Three-index conditions on a few orbitals: Ga₂⁺, (5e, 8o)

The bond length is set to 2.81 Å. H is the Coulomb Hamiltonian of 5 electrons in the 8 natural orbitals of a ²Ag CASSCF/cc-pVTZ solution, with 28 inner orbitals (7 ag, 1 b₁g, 3 b₂g, 3 b₃g, 1 au, 7 b₁u, 3 b₂u, 3 b₃u) kept full. This finite model is defined by its integrals in double precision, and its lower bounds say nothing about the continuum.

Orbitals (D2h labels; main atomic weights):
1 (ag): σ; Ga 4s 88%, Ga 4p 10%
2 (b₁u): σ*; Ga 4s 89%, Ga 4p 10%
3 (ag): σ; Ga 4p 87%, Ga 4s 11%
4 (b₂u), 5 (b₃u): π; Ga 4p 89%, non-valence 11%
6 (b₂g), 7 (b₃g): π*; Ga 4p 94%
8 (b₁u): σ*; Ga 4p 81%, Ga 4s 9%, non-valence 10%

The determinant Φ with occupations |22100000⟩ and unpaired spins up lies at −3846.3458 hartree. E is H's lowest doublet eigenvalue, in millihartree (mEh) from there, and −E will be called the correlation energy. On which orbitals must T1 and T2′ be imposed to mend the DQG lower bound?

Energy bounds are rounded outwards (lower ones down, upper ones up). The gaps and percentages that follow come from the printed numbers.

⟨H⟩ is linear in the one- and two-electron density matrices (the moments), so its minimum under conditions that every state obeys is a lower bound, here certified in interval arithmetic. The minimizing moments are called the optimum. With annihilators a, occupations n = a†a and their total N, ⟨B†B⟩ ≥ 0 for any linear combination B of monomials aa (D), a†a† (Q) or a†a (G). For aaa (T1) or a†aa (T2), the three-electron terms cancel in ⟨B†B + BB†⟩ ≥ 0. T2′ is ⟨B†B + CC†⟩ ≥ 0, where C is of type a†aa and B adds single annihilators to it. With S_z = S = 1/2, the sum rules are ⟨X(N↑ − 3)⟩ = ⟨X(N↓ − 2)⟩ = ⟨XS₊⟩ = 0 for X = 1 or a†a.

Full CI (132 ²Ag functions) gives a state Ψ with the leading weights |22100000⟩ 0.904, |21100001⟩ 0.016, |11101100⟩ 0.014, |11110010⟩ 0.014, |20120000⟩ 0.0063, |20102000⟩ 0.0063 and occupations 1.941, 1.890, 0.992, 0.040, 0.040, 0.035, 0.035, 0.026. Ψ proves E ≤ −62.3822 and is numerically exact, so a lower bound's gap to that is its own slack. DQG gives E ≥ −68.70 in 0.3 s, a gap of 6.3178 mEh, or 10% of the correlation energy.

Restricted to k orbitals, T1 and T2′ are matrices with one row for each operator, or C(2k,3) + 2k C(2k,2) + 2k rows. The DQG optimum, with (uncertified) occupations 1.931, 1.873, 0.970, 0.057, 0.057, 0.039, 0.039, 0.034, violates them by over 10⁻⁵ on 5 of the 28 pairs, 31 of the 56 triples and 63 of the 70 quadruples of orbitals. An eigenvalue is the least value of a condition's mean square over B with coefficients of norm 1. Each line below adds the conditions on one of the most violated sets to DQG, or on all sets of a size at once, as separate matrices.
orbitals | rows | lowest eigenvalue | E ≥ | DQG gap closed
{4,7} | 32 | −0.0035 | −68.68 | 0.3%
{5,6} | 32 | −0.0035 | −68.68 | 0.3%
{2,3,8} | 116 | −0.0049 | −68.28 | 6.6%
{1,2,8} | 116 | −0.0047 | −68.61 | 1.4%
{1,4,7} | 116 | −0.0035 | −68.66 | 0.6%
{1,2,3,8} | 288 | −0.012 | −66.57 | 34%
{1,2,6,8} | 288 | −0.0055 | −68.58 | 1.9%
{1,2,7,8} | 288 | −0.0055 | −68.58 | 1.9%
{2,3,6,8} | 288 | −0.0050 | −68.26 | 7.0%
all pairs | 896 | – | −68.63 | 1.1%
all triples | 6496 | – | −67.96 | 12%

Now grow the best of those quadruples, 1 [σ], 2 [σ*], 3 [σ] and 8 [σ*], by adding each time the orbital that exposes the lowest eigenvalue. The DQG optimum violates T2′ on the set. Take B₁ = a†₃↓a₈↑a₁↑ and B₂ = a†₁↓a₂↑a₁↑ (braces are anticommutators).
rounded mean of | Ψ | DQG
{B₁†, B₁} = n₁↑(1−n₃↓)n₈↑ + (1−n₁↑)n₃↓(1−n₈↑) = n₃↓ − n₁↑n₃↓ + n₁↑n₈↑ − n₃↓n₈↑ | 0.006 | 0.002
{B₂†, B₂} = n₁↑(1−n₁↓)n₂↑ + (1−n₁↑)n₁↓(1−n₂↑) | 0.005 | 0.000
{B₁†, B₂} = [n₁↑ + (1−n₁↑)]a†₁↓a†₈↑a₃↓a₂↑ = a†₁↓a†₈↑a₃↓a₂↑ | −0.002 | −0.006
In the last column B₂ has a mean square of about zero, which by Cauchy–Schwarz leaves no room for such a cross term. For B = B₁ + B₂, ⟨B†B + BB†⟩ = 0.002 + 0.000 − 2×0.006 = −0.010, against 0.007 in Ψ. With 288 rows on {1,2,3,8} (0.4 s), E ≥ −66.57: 34% of the DQG gap is closed.

Adding orbital 4, 5, 6 or 7 would expose an eigenvalue of −0.0022, −0.0022, −0.0028 or −0.0028, so 6 [π*] is next. The previous optimum violates T2′ on the enlarged set. Take B₁ = a†₃↓a₈↑a₁↑, B₂ = a†₁↓a₂↑a₁↑ and B₃ = a†₆↓a₆↑a₂↑, with {B₁†, B₃} = 0.
rounded mean of | Ψ | optimum
{B₁†, B₁} = n₁↑(1−n₃↓)n₈↑ + (1−n₁↑)n₃↓(1−n₈↑) = n₃↓ − n₁↑n₃↓ + n₁↑n₈↑ − n₃↓n₈↑ | 0.00558 | 0.00649
{B₂†, B₂} = n₁↑(1−n₁↓)n₂↑ + (1−n₁↑)n₁↓(1−n₂↑) | 0.00476 | 0.00176
{B₃†, B₃} = n₂↑n₆↑(1−n₆↓) + (1−n₂↑)(1−n₆↑)n₆↓ | 0.00804 | 0.00102
{B₁†, B₂} = [n₁↑ + (1−n₁↑)]a†₁↓a†₈↑a₃↓a₂↑ = a†₁↓a†₈↑a₃↓a₂↑ | −0.00233 | −0.00272
{B₂†, B₃} = −[n₂↑ + (1−n₂↑)]a†₁↑a†₆↓a₆↑a₁↓ = −a†₁↑a†₆↓a₆↑a₁↓ | −0.00116 | −0.00127
For B = B₁ + 2B₂ + 2B₃, the last column gives ⟨B†B + BB†⟩ = 0.00649 + 4×0.00176 + 4×0.00102 − 4×0.00272 − 8×0.00127 = −0.00343, against 0.03818 in Ψ. With 580 rows on {1,2,3,6,8} (0.8 s), E ≥ −66.40: 36% of the DQG gap is closed.

Adding orbital 4, 5 or 7 would expose an eigenvalue of −0.0026, −0.0067 or −0.0073, so 7 [π*] is next. The previous optimum violates T1 on the enlarged set. Take B₁ = a₇↑a₃↑a₂↑ and B₂ = a₇↑a₂↑a₁↑.
rounded mean of | Ψ | optimum
{B₁†, B₁} = n₂↑n₃↑n₇↑ + (1−n₂↑)(1−n₃↑)(1−n₇↑) = 1 − n₂↑ − n₃↑ − n₇↑ + n₂↑n₃↑ + n₂↑n₇↑ + n₃↑n₇↑ | 0.0048 | 0.0034
{B₂†, B₂} = n₁↑n₂↑n₇↑ + (1−n₁↑)(1−n₂↑)(1−n₇↑) | 0.0038 | 0.0000
{B₁†, B₂} = −[n₂↑n₇↑ − (1−n₂↑)(1−n₇↑)]a†₃↑a₁↑ = (1 − n₂↑ − n₇↑)a†₃↑a₁↑ | 0.0031 | 0.0014
In the last column B₂ has a mean square of about zero, which by Cauchy–Schwarz leaves no room for such a cross term. For B = B₁ − 2B₂, ⟨B†B + BB†⟩ = 0.0034 + 4×0.0000 − 4×0.0014 = −0.0022, against 0.0076 in Ψ.
The previous optimum violates T2′ on the enlarged set. Take B₁ = a†₂↓a₈↑a₇↓, B₂ = a†₇↑a₈↑a₂↑, B₃ = a†₃↓a₇↓a₃↑ and B₄ = a†₃↓a₇↓a₁↑, with {B₂†, B₃} = {B₂†, B₄} = 0.
rounded mean of | Ψ | optimum
{B₁†, B₁} = (1−n₂↓)n₇↓n₈↑ + n₂↓(1−n₇↓)(1−n₈↑) = n₂↓ − n₂↓n₇↓ − n₂↓n₈↑ + n₇↓n₈↑ | 0.9265 | 0.9221
{B₂†, B₂} = n₂↑(1−n₇↑)n₈↑ + (1−n₂↑)n₇↑(1−n₈↑) | 0.0219 | 0.0233
{B₃†, B₃} = n₃↑(1−n₃↓)n₇↓ + (1−n₃↑)n₃↓(1−n₇↓) | 0.0254 | 0.0186
{B₄†, B₄} = n₁↑(1−n₃↓)n₇↓ + (1−n₁↑)n₃↓(1−n₇↓) | 0.0115 | 0.0142
{B₁†, B₂} = [n₈↑ + (1−n₈↑)]a†₇↑a†₇↓a₂↓a₂↑ = a†₇↑a†₇↓a₂↓a₂↑ | −0.0722 | −0.0836
{B₁†, B₃} = [n₇↓ + (1−n₇↓)]a†₃↓a†₈↑a₃↑a₂↓ = a†₃↓a†₈↑a₃↑a₂↓ | −0.1006 | −0.1057
{B₁†, B₄} = −[n₇↓ + (1−n₇↓)]a†₃↓a†₈↑a₂↓a₁↑ = −a†₃↓a†₈↑a₂↓a₁↑ | −0.0122 | −0.0147
{B₃†, B₄} = [(1−n₃↓)n₇↓ − n₃↓(1−n₇↓)]a†₃↑a₁↑ = −(n₃↓ − n₇↓)a†₃↑a₁↑ | −0.0026 | −0.0056
For B = B₁ + 3B₂ + 5B₃ + 2B₄, the last column gives ⟨B†B + BB†⟩ = 0.9221 + 9×0.0233 + 25×0.0186 + 4×0.0142 − 6×0.0836 − 10×0.1057 − 4×0.0147 − 20×0.0056 = −0.0758, against 0.2646 in Ψ. With 1,024 rows on {1,2,3,6,7,8} (1.1 s), E ≥ −65.88: 45% of the DQG gap is closed.

Adding orbital 4 or 5 would expose an eigenvalue of −0.0059 or −0.0059, so 4 [π] is next. The previous optimum violates T2′ on the enlarged set. For B = a†₇↑a₇↓a₄↓, {B†, B} = n₄↓(1−n₇↑)n₇↓ + (1−n₄↓)n₇↑(1−n₇↓) = n₇↑ − n₄↓n₇↑ + n₄↓n₇↓ − n₇↑n₇↓ has the rounded mean 0.000 in Ψ, but −0.003 in that optimum. With 1,652 rows on {1,2,3,4,6,7,8} (2.4 s), E ≥ −65.07: 57% of the DQG gap is closed.

Orbital 5 [π] comes last. The previous optimum violates T1 on the enlarged set. Take B₁ = a₆↑a₃↑a₁↑ and B₂ = a₅↑a₃↑a₂↑.
rounded mean of | Ψ | optimum
{B₁†, B₁} = n₁↑n₃↑n₆↑ + (1−n₁↑)(1−n₃↑)(1−n₆↑) = 1 − n₁↑ − n₃↑ − n₆↑ + n₁↑n₃↑ + n₁↑n₆↑ + n₃↑n₆↑ | 0.0097 | 0.0103
{B₂†, B₂} = n₂↑n₃↑n₅↑ + (1−n₂↑)(1−n₃↑)(1−n₅↑) | 0.0084 | 0.0076
{B₁†, B₂} = [n₃↑ + (1−n₃↑)]a†₁↑a†₆↑a₅↑a₂↑ = a†₁↑a†₆↑a₅↑a₂↑ | −0.0087 | −0.0101
In the last column the cross term's size exceeds the Cauchy–Schwarz limit √(0.0103×0.0076) = 0.0088. For B = B₁ + B₂, ⟨B†B + BB†⟩ = 0.0103 + 0.0076 − 2×0.0101 = −0.0023, against 0.0007 in Ψ.
The previous optimum violates T2′ on the enlarged set. For B = a†₆↑a₆↓a₅↓, {B†, B} = n₅↓(1−n₆↑)n₆↓ + (1−n₅↓)n₆↑(1−n₆↓) = n₆↑ − n₅↓n₆↑ + n₅↓n₆↓ − n₆↑n₆↓ has the rounded mean 0.000 in Ψ, but −0.003 in that optimum. With 2,496 rows on {1,2,3,4,5,6,7,8} (4.7 s), E ≥ −62.4614: 99% of the DQG gap is closed, and 0.0792 mEh (0.13% of the correlation energy) is left.

So 7 of the 8 orbitals, with 66% of the rows, bring 58% of what all 8 gain.